Two-electron density-matrix bounds for PSe, (11e, 8o)

The bond length is set to 2.04 Å. H is the Coulomb Hamiltonian of 11 electrons in the 8 natural orbitals of a ²B₁ CASSCF/cc-pVDZ solution, with 19 inner orbitals (10 a₁, 1 a₂, 4 b₁, 4 b₂) kept full. This finite model is defined by its integrals in double precision, and its lower bounds say nothing about the continuum.

Orbitals (C2v labels; main atomic weights):
1 (a₁): mainly s (σ); Se 4s 81%, P 3s 13%
2 (a₁): σ on P; P 3s 74%, Se 4s 8%
3 (b₁): π; Se 4p 72%, P 3p 27%
4 (a₁): σ; Se 4p 54%, P 3p 43%
5 (b₂): π; Se 4p 63%, P 3p 36%
6 (b₁): π*; P 3p 72%, Se 4p 27%
7 (b₂): π*; P 3p 62%, Se 4p 37%
8 (a₁): σ*; P 3p 43%, Se 4p 36%

The determinant Φ with occupations |22222100⟩ and unpaired spins up lies at −2740.5326 hartree. E is H's lowest doublet eigenvalue, in millihartree (mEh) from there, and −E will be called the correlation energy. How closely does each positivity condition bound E, and what does it forbid?

Energy bounds are rounded outwards (lower ones down, upper ones up). The gaps and percentages that follow come from the printed numbers, and are rounded down where marked ≥.

⟨H⟩ is linear in the one- and two-electron density matrices (the moments), so its minimum under conditions that every state obeys is a lower bound, here certified in interval arithmetic. The minimizing moments are called the optimum. With annihilators a, occupations n = a†a and their total N, ⟨B†B⟩ ≥ 0 for any linear combination B of monomials aa (D), a†a† (Q) or a†a (G). For aaa (T1) or a†aa (T2), the three-electron terms cancel in ⟨B†B + BB†⟩ ≥ 0. With S_z = S = 1/2, the sum rules are ⟨X(N↑ − 6)⟩ = ⟨X(N↓ − 5)⟩ = ⟨XS₊⟩ = 0 for X = 1 or a†a. They fix 15 ↑↑, 30 ↑↓ and 10 ↓↓ electron pairs, and 1, 6 and 3 hole pairs. The 876 distinct moments fill blocks of these sizes.
operators | A₁ | A₂ | B₁ | B₂
D, Q, ΔS_z = 0 | 24 | 8 | 16 | 16
D, Q, ΔS_z = ±1 | 8 | 4 | 8 | 8
G, ΔS_z = 0 | 48 | 16 | 32 | 32
G, ΔS_z = ±1 | 24 | 8 | 16 | 16
T1, ΔS_z = ±1/2 | 64 | 48 | 56 | 56
T1, ΔS_z = ±3/2 | 12 | 16 | 14 | 14
T2, ΔS_z = ±1/2 | 224 | 144 | 184 | 184
T2, ΔS_z = ±3/2 | 64 | 48 | 56 | 56

H couples Φ by V = 98 mEh to a function with occupations |22220120⟩ that lies Δ = 397 above it, so those two alone reach about Δ/2 − √(V² + Δ²/4) = −23. Full CI (252 ²B₁ functions) gives a state Ψ with the leading weights |22222100⟩ 0.917, |22220120⟩ 0.028, |22121210⟩ 0.017, |22211111⟩ 0.012, |22112201⟩ 0.0063, |22202102⟩ 0.0044 and occupations 1.997, 1.990, 1.973, 1.968, 1.904, 1.026, 0.105, 0.037. Ψ proves E ≤ −68.342 and is numerically exact, so a lower bound's gap to that is its own slack. Among cheaper upper bounds, CISD (57 functions) gives −63.1, CISDT (152 functions) gives −65.4 and CISDTQ (234 functions) gives −68.155, with excitations counted by orbital occupations.

In the ladder, Pauli caps each spin orbital at one electron. An eigenvalue is the least value of a condition's mean square over B with coefficients of norm 1, and the last column has those below −10⁻⁵ of the next two conditions, at each optimum.
conditions | E ≥ | gap | gap over −E | seconds | eigenvalues
D | −7765 | 7696.658 | 11262% | 0.9 | Q −4.3, G −24
D+Pauli | −4971 | 4902.658 | 7174% | 0.9 | Q −1.0, G −7.4
DQ | −314 | 245.658 | 359% | 1.1 | G −0.96, T1 −0.30
DG | −112.0 | 43.658 | 64% | 1.3 | Q −0.13, T1 −0.11
DQG | −74.24 | 5.898 | 8.6% | 1.8 | T1 −0.0054, T2 −0.0081
DQG+T1 | −73.08 | 4.738 | 6.9% | 3.0 | T2 −0.0054
DQG+T2 | −68.693 | 0.351 | 0.51% | 14 | –
DQG+T1+T2 | −68.693 | 0.351 | 0.51% | 16 | –

D alone lets orbital 2 [σ on P] hold 5.22 electrons, and Pauli closes 36% of the D gap.

The D+Pauli optimum violates Q, for example on orbitals 1 [mainly s (σ)], 2 [σ on P], 5 [π] and 7 [π*]. Take B₁ = a†₅↑a†₇↑ and B₂ = a†₁↑a†₂↑.
rounded mean of | Ψ | D+Pauli
B₁†B₁ = (1−n₅↑)(1−n₇↑) = 1 − n₅↑ − n₇↑ + n₅↑n₇↑ | 0.001 | 2.644
B₂†B₂ = (1−n₁↑)(1−n₂↑) = 1 − n₁↑ − n₂↑ + n₁↑n₂↑ | 0.000 | 1.956
B₁†B₂ = a₇↑a₅↑a†₁↑a†₂↑ = a†₁↑a†₂↑a₇↑a₅↑ | 0.000 | 3.193
In the last column the cross term's size exceeds the Cauchy–Schwarz limit √(2.644×1.956) = 2.274. For B = B₁ − B₂, ⟨B†B⟩ = 2.644 + 1.956 − 2×3.193 = −1.786, against 0.001 in Ψ. In all, Q closes 95% of the D+Pauli gap. Imposing this 2×2 block alone gives E ≥ −4948, or 0.5% of the gain from Q. All of Q on these 4 orbitals gives E ≥ −4487, or 10% of that gain.

The DQ optimum violates G, for example on orbitals 2 [σ on P], 7 [π*] and 8 [σ*]. Take B₁ = a†₂↑a₇↑ and B₂ = a†₇↓a₈↓.
rounded mean of | Ψ | DQ
B₁†B₁ = (1−n₂↑)n₇↑ = n₇↑ − n₂↑n₇↑ | 0.004 | 0.013
B₂†B₂ = (1−n₇↓)n₈↓ = n₈↓ − n₇↓n₈↓ | 0.014 | 0.005
B₁†B₂ = a†₇↑a₂↑a†₇↓a₈↓ = a†₇↑a†₇↓a₈↓a₂↑ | 0.000 | −0.077
In the last column the cross term's size exceeds the Cauchy–Schwarz limit √(0.013×0.005) = 0.008. For B = B₁ + B₂, ⟨B†B⟩ = 0.013 + 0.005 − 2×0.077 = −0.136, against 0.018 in Ψ. In all, G closes 98% of the DQ gap. Imposing this 2×2 block alone gains next to nothing. All of G on these 3 orbitals gives E ≥ −311, or 1.3% of the gain from G.

The DG optimum violates Q, for example on orbitals 5 [π] and 7 [π*]. For B = a†₅↓a†₇↑, B†B = (1−n₅↓)(1−n₇↑) = 1 − n₅↓ − n₇↑ + n₅↓n₇↑ has the mean 0.012 in Ψ, but −0.051 in that optimum. In all, Q closes 86% of the DG gap. Imposing this inequality alone gives E ≥ −110.7, or 3.4% of the gain from Q. All of Q on these 2 orbitals gives E ≥ −108.3, or 9.8% of that gain.

The DQG optimum violates T1, for example on orbitals 2 [σ on P], 5 [π] and 7 [π*]. Take B₁ = a₅↓a₂↓a₂↑ and B₂ = a₇↓a₇↑a₅↓ (braces are anticommutators).
rounded mean of | Ψ | DQG
{B₁†, B₁} = n₂↑n₂↓n₅↓ + (1−n₂↑)(1−n₂↓)(1−n₅↓) = 1 − n₂↑ − n₂↓ − n₅↓ + n₂↑n₂↓ + n₂↑n₅↓ + n₂↓n₅↓ | 0.9482 | 0.9465
{B₂†, B₂} = n₅↓n₇↑n₇↓ + (1−n₅↓)(1−n₇↑)(1−n₇↓) | 0.0050 | 0.0015
{B₁†, B₂} = [n₅↓ + (1−n₅↓)]a†₂↑a†₂↓a₇↓a₇↑ = a†₂↑a†₂↓a₇↓a₇↑ | −0.0553 | −0.0630
In the last column the cross term's size exceeds the Cauchy–Schwarz limit √(0.9465×0.0015) = 0.0377. For B = B₁ + 10B₂, ⟨B†B + BB†⟩ = 0.9465 + 100×0.0015 − 20×0.0630 = −0.1635, against 0.3422 in Ψ. In all, T1 closes 20% of the DQG gap. Imposing this 2×2 block alone gives E ≥ −74.20, or 3.4% of the gain from T1. All of T1 on these 3 orbitals gives E ≥ −74.20, or 3.4% of that gain.

The DQG optimum violates T2, for example on orbitals 4 [σ], 7 [π*] and 8 [σ*]. For B = a†₇↓a₈↑a₄↑, {B†, B} = n₄↑(1−n₇↓)n₈↑ + (1−n₄↑)n₇↓(1−n₈↑) = n₇↓ − n₄↑n₇↓ + n₄↑n₈↑ − n₇↓n₈↑ has the mean 0.0032 in Ψ, but −0.0017 in that optimum. In all, T2 closes 94% of the DQG gap. Imposing this inequality alone gains next to nothing. All of T2 on these 3 orbitals gives E ≥ −74.20, or 0.7% of the gain from T2.

The DQG+T1 optimum violates T2, for example on orbitals 2 [σ on P], 3 [π], 4 [σ], 6 [π*] and 8 [σ*]. Take B₁ = a†₂↑a₈↓a₃↓, B₂ = a†₂↑a₆↓a₄↓ and B₃ = a†₂↑a₃↓a₂↓.
rounded mean of | Ψ | DQG+T1
{B₁†, B₁} = (1−n₂↑)n₃↓n₈↓ + n₂↑(1−n₃↓)(1−n₈↓) = n₂↑ − n₂↑n₃↓ − n₂↑n₈↓ + n₃↓n₈↓ | 0.0224 | 0.0262
{B₂†, B₂} = (1−n₂↑)n₄↓n₆↓ + n₂↑(1−n₄↓)(1−n₆↓) | 0.0117 | 0.0162
{B₃†, B₃} = (1−n₂↑)n₂↓n₃↓ + n₂↑(1−n₂↓)(1−n₃↓) | 0.0004 | 0.0000
{B₁†, B₂} = [(1−n₂↑) + n₂↑]a†₃↓a†₈↓a₆↓a₄↓ = a†₃↓a†₈↓a₆↓a₄↓ | 0.0145 | 0.0170
{B₁†, B₃} = −[(1−n₂↑)n₃↓ − n₂↑(1−n₃↓)]a†₈↓a₂↓ = (n₂↑ − n₃↓)a†₈↓a₂↓ | 0.0000 | 0.0019
{B₂†, B₃} = [(1−n₂↑) + n₂↑]a†₄↓a†₆↓a₃↓a₂↓ = a†₄↓a†₆↓a₃↓a₂↓ | −0.0005 | −0.0014
For B = B₁ − B₂ − 2B₃, the last column gives ⟨B†B + BB†⟩ = 0.0262 + 0.0162 + 4×0.0000 − 2×0.0170 − 4×0.0019 − 4×0.0014 = −0.0048, against 0.0047 in Ψ. In all, T2 closes 93% of the DQG+T1 gap. Imposing this 3×3 block alone gives E ≥ −73.06, or 0.5% of the gain from T2. All of T2 on these 5 orbitals gives E ≥ −72.51, or 13% of that gain.

The optima's moments, here and above, are uncertified. In this selection, n with no arrow counts both spins, and S is an orbital's spin.
rounded mean of | Ψ | DQG+T1+T2 | DQG+T1 | DQG | DQ
n₁ | 1.997 | 1.997 | 1.996 | 1.996 | 1.994
n₂ | 1.990 | 1.990 | 1.987 | 1.986 | 1.966
n₃ | 1.973 | 1.972 | 1.966 | 1.966 | 1.820
n₄ | 1.968 | 1.967 | 1.963 | 1.963 | 1.701
n₅ | 1.904 | 1.903 | 1.894 | 1.893 | 1.690
n₆ | 1.026 | 1.026 | 1.023 | 1.027 | 1.156
n₇ | 0.105 | 0.106 | 0.129 | 0.128 | 0.353
n₈ | 0.037 | 0.038 | 0.041 | 0.042 | 0.320
a†₇↑a†₇↓a₅↓a₅↑ | −0.165 | −0.165 | −0.176 | −0.179 | −0.366
a†₈↑a†₈↓a₄↓a₄↑ | −0.071 | −0.072 | −0.080 | −0.084 | −0.363
a†₇↑a†₇↓a₂↓a₂↑ | −0.055 | −0.056 | −0.061 | −0.063 | −0.074
S₅·S₇ | −0.019 | −0.018 | −0.018 | −0.017 | −0.008
S₄·S₈ | −0.014 | −0.014 | −0.014 | −0.014 | 0.000

So −68.693 ≤ E ≤ −68.342. CISD provably holds at least 63.1/74.24 ≥ 84.9% of the correlation energy by DQG, and 63.1/68.693 ≥ 91.8% by DQG+T1+T2.